Band minimum with Raman-type spin–orbit coupling, in an oblique lattice with plane group p2

A spin-½ particle in the infinite plane has H = p² + 0.3 p₁σy + 0.05 σz + V, where p₁ and p₂ are the components of −i∇ along ∇x and across it (on the side of ∇y), and

V = −0.8 C₁ + 0.5 C₂
C₁ = cos x
C₂ = cos(2x − y)

The coordinates are the phases bᵢ·r of the cell's reciprocal basis, so ∇² = ∂x² + 0.5∂x∂y + 2∂y², with energies in units of ħ²b₁²/2m. Reciprocal vectors G = (h, j) have integer entries, and |G|² = h² + 0.5hj + 2j². Bound its least energy E₁ over all Bloch vectors. Γ is the point k = 0.

Bounds are rounded outwards (lower ones down, upper ones up), and squared distances are rounded up. Percentages come from the printed numbers.

Term by term, V ≥ v = −(0.8×1 + 0.5×1) = −1.3. First bound E₀, the least energy of p² + V, whose eigenfunction is positive and so fully symmetric.

function | t = p² | mean square
f₁ = 1 | 0 | 1
f₂ = cos x | 1 | 1/2
f₃ = cos(x − y) | 2.5 | 1/2
f₄ = cos 2x | 4 | 1/2
f₅ = cos(2x − y) | 5 | 1/2
f₆ = cos(3x − y) | 9.5 | 1/2

C₁f₁ = f₂
C₂f₁ = f₅
Vf₁ = −0.8 f₂ + 0.5 f₅
C₁f₂ = (1/2) f₁ + (1/2) f₄
C₂f₂ = (1/2) f₃ + (1/2) f₆
Vf₂ = −0.4 f₁ + 0.25 f₃ − 0.4 f₄ + 0.25 f₆

Orthogonal to f₁ and f₂, p² + V ≥ t + v ≥ 2 − 1.3 = 0.7. So E = −0.299 is a lower bound if the Schur complement of p² + V − E on f₁ and f₂ is nonnegative. Each other function lowers that by at most the product of its couplings over t + v − E, which leaves [[a, b], [b, c]], with
a = 0.299 − 0.125/3.999 ≥ 0.2677
c = 0.6495 − 0.03125/1.499 − 0.08/2.999 − 0.03125/8.499 ≥ 0.5983
b = −0.4
As a > 0 and ac ≥ b², E₀ ≥ −0.299. From above, f₁ + u f₂ has energy (−0.8 u + 0.5 u²)/(1 + 0.5 u²), and u = 0.64 gives E₀ ≤ −0.254. More functions give −0.28915 ≤ E₀ ≤ −0.28914.

Without V the least energy is min [p² − √(0.09 p² + 0.0025)] = −0.05, so E₁ ≥ −1.3500. Multiplying the minimizing spinor plane wave by that eigenfunction gives E₁ ≤ E₀ − 0.05 ≤ −0.3391. Completing squares, H = (p₁ + 0.15σy)² + p₂² − 0.0225 + 0.05σz + V. A gauge field, even a matrix one, can't bring the kinetic energy below that of the spinor's modulus, so this diamagnetic inequality gives E₁ ≥ E₀ − 0.0225 − 0.05 ≥ −0.3617. Or give a share s of p² to the spin terms and the rest to V, and add the two parts' least energies. These rows include the best of s = 0.1, 0.2, …, 0.9:

s | spin part ≥ | lattice part ≥ | E₁ ≥
0.1 | −0.2278 | −0.3120 | −0.5398
0.3 | −0.0834 | −0.3689 | −0.4523
0.5 | −0.0589 | −0.4489 | −0.5078

V's symmetries, with the spin turned to match, leave 1/2 of the zone, a polygon with corners (4/31, −16/31), (−4/31, 16/31), (19/31, −14/31), (12/31, 14/31) and (12/31, −17/31). Keep 138 spinor waves, and use H ≥ p² − 0.3 |p| − 1.35 on the rest, with |p| ≥ |G| − max |k|, in a Schur complement at energy 0.7, to get a lower matrix. Cut the domain into cells, and let μ be the lower matrix's least eigenvalue at k, which is at most the lowest band there. For any point c, μ − |k − c|² is concave in k, so its least value at the corners bounds the whole cell. With rounded entries, eight triangles give E₁ ≥ −0.3732:

corners | μ there | c | squared distance to c | least difference
(0, 0), (−4/31, 16/31), (6/31, 7/31) | −0.3523, 0.0742, −0.2441 | (0.02, 0.04) | 0.0040, 0.4402, 0.1153 | −0.3660
(4/31, −16/31), (0, 0), (8/31, −1/31) | 0.0742, −0.3523, −0.3393 | (0.1, −0.04) | 0.4474, 0.0112, 0.0258 | −0.3732
(4/31, −16/31), (19/31, −14/31), (8/31, −1/31) | 0.0742, 0.0490, −0.3393 | (0.25, −0.08) | 0.4215, 0.3405, 0.0049 | −0.3473
(4/31, −16/31), (19/31, −14/31), (12/31, −17/31) | 0.0742, 0.0490, 0.0490 | (0.39, −0.48) | 0.0755, 0.0545, 0.0095 | −0.0055
(6/31, 7/31), (−4/31, 16/31), (12/31, 14/31) | −0.2441, 0.0742, 0.0490 | (6/31, 7/31) | 0, 0.2259, 0.1613 | −0.2441
(8/31, −1/31), (0, 0), (6/31, 7/31) | −0.3393, −0.3523, −0.2441 | (0.1, 0) | 0.0246, 0.0100, 0.1213 | −0.3654
(8/31, −1/31), (6/31, 7/31), (12/31, 14/31) | −0.3393, −0.2441, 0.0490 | (0.27, 0.03) | 0.0083, 0.0751, 0.3940 | −0.3476
(8/31, −1/31), (19/31, −14/31), (12/31, 14/31) | −0.3393, 0.0490, 0.0490 | (0.38, 0) | 0.0190, 0.4096, 0.4096 | −0.3606

Ritz's value at Γ gives E₁ ≤ −0.352264. The slack is the distance to the best upper bound, as a share of E₀ − E₁ ≈ 0.0631. Now bisect the worst cell repeatedly, each half keeping its parent's bound if that is better. Here the corner values and distances aren't rounded.

method | E₁ ≥ | slack | time
diamagnetic | −0.3617 | 15% | –
sharing, s = 0.3 | −0.4523 | 159% | –
three triangles | −0.4657 | 180% | 31 ms
eight triangles | −0.3646 | 20% | 0.1 s
30 triangles | −0.35248 | 0.34% | 0.6 s
120 triangles | −0.352265 | 0.0016% | 2.7 s

So −0.352265 ≤ E₁ ≤ −0.352264. The spin terms gain between 1.26 and 1.27 times what they do without V. At other couplings:

spin–orbit terms times | E₀ − E₁ | without V | a near-best k
0.5 | [0.0532, 0.0533] | 0.0500 | (0, 0)
1 | [0.0631, 0.0632] | 0.0500 | (0, 0)
1.5 | [0.0809, 0.0810] | 0.0630 | (0.12, −0.0004)